Sum-rule bounds on the polarizability of SiCl₂

SiCl₂ lies in the yz plane, with z pointing from Si along the bisector of its two equal bonds. It has Si–Cl = 2.11 Å and ∠ClSiCl = 102°. Ĥ is the Coulomb Hamiltonian of 8 electrons (40 more are frozen) in 8 orbitals: 3b₁² 2a₂² 8b₂² 11a₁² of Hartree–Fock (RHF) in aug-cc-pVDZ, and the 4 virtual combinations spanning their coupled response to an electric field along z. Its rounded integrals define a finite-basis problem, not the continuum one. Energies are in Eh, with totals counted from E(RHF) = −1208.015 Eh. The Fock levels are 3b₁ −0.504 (90% on Cl), 2a₂ −0.473 (100% on Cl), 8b₂ −0.459 (100% on Cl), 11a₁ −0.381 (62% on Si), v₁ 0.109, v₂ 0.140, v₃ 0.324 and v₄ 0.347. Percentages are uncertified weights of orbitals on sets of like atoms and, below, of vectors in excitations i → a of the RHF determinant (only the largest are listed).

ψ is the lowest of 468 ¹A₁ states (in C₂v). An excited state n, at ω above it, has strength s = |⟨n|Z|ψ⟩|², where Z sums the electrons' coordinates. Bound α_zz = 2Σs/ω in atomic units, from the sums m_k = Σsωᵏ, which are expectation values in ψ, and a sharp floor under ω. Bounds are rounded outwards. Widths are taken from the printed bounds; other table entries, intermediate steps and diagnostics use unrounded values.

Z takes ψ into 467 excited ¹A₁ states, as 46% 11a₁ → v₂, 19% 8b₂ → v₃ and 18% 3b₁ → v₁. The lowest (97% 11a₁ → v₂) has ω ≥ Δ = 0.328. Both ψ and Δ come from an untimed diagonalization, and are then verified. The sums are m₀ = 8.70792, m₁ = 4.02566, m₂ = 2.00717 and m₃ = 1.07106. Putting every ω at Δ gives Unsöld's α_zz ≤ 2m₀/Δ = 17.416/0.328 ≈ 53.1. The mean is a₁ = m₁/m₀ = 0.46230, so by convexity α_zz ≥ 17.416/0.46230 ≈ 37.6. With the variance b₁² = m₂/m₀ − a₁² ≈ 0.01678, the worst case is a 2×2 matrix with elements a₁, b₁ and a* that has one level at Δ. That needs a* = 0.328 + 0.01678/(0.46230 − 0.328) ≈ 0.4529, so α_zz ≤ 17.416/(0.46230 − 0.01678/0.4529) ≈ 41.0. From m₃ the true element is a₂ ≈ 0.5173, and 17.416/(0.46230 − 0.01678/0.5173) ≈ 40.51 is a lower bound again. In general the sums through m_2k fix k Lanczos steps, and α_zz = 2m₀/(a₁ − b₁²/(a₂ − b₂²/…)). As the derivatives of 1/ω alternate in sign, this is too low when cut off after a_k (Gauss), and too high when closed by the a* that puts a pole at Δ (Radau):
k | a_k | b_k | a* | α_zz ≥ | ≤ | width/middle
1 | 0.4623 | 0.1295 | 0.4529 | 37.6 | 41.0 | 8.7%
2 | 0.5173 | 0.1208 | 0.5546 | 40.51 | 40.68 | 0.42%
3 | 1.085 | 0.5036 | 0.8062 | 40.596 | 40.632 | 0.089%
4 | 1.154 | 0.5034 | 1.057 | 40.6180 | 40.6258 | 0.019%

The 4 steps take 1 ms. At k = 2, Gauss puts the rounded strengths 5.259 at 0.357 and 3.449 at 0.622, and Radau 3.658 at 0.328, 3.731 at 0.512 and 1.319 at 0.694. The uncertified spectrum's main lines are 3.03 at 0.329 (97% 11a₁ → v₂), 2.27 at 0.409 (91% 3b₁ → v₁) and 2.51 at 0.625 (70% 2a₂ → v₄). Radau's pole at Δ gives 55% of its bound, and the real level 45% of α_zz. The upper side has 33% of the unrounded slack. The oscillator strengths sum to 2m₁ = 8.05, against 8 active electrons.

For comparison, coupled Hartree–Fock with all electrons and all of aug-cc-pVDZ gives α_zz = 54.0 (uncertified). At a frequency ν < 0.328, 2/ω becomes 1/(ω − ν) + 1/(ω + ν). At k = 4, the ν² coefficient of α_zz lies in [265.7, 266.8], and α_zz(ν) in:
ν | k = 1 | k = 2 | k = 4
0.098 | [39.4, 44.0] | [43.18, 43.50] | [43.373, 43.395]
0.2 | [46.3, 58.2] | [55.2, 56.9] | [56.07, 56.32]
0.3 | [65.0, 177.4] | [114, 164] | [131, 152]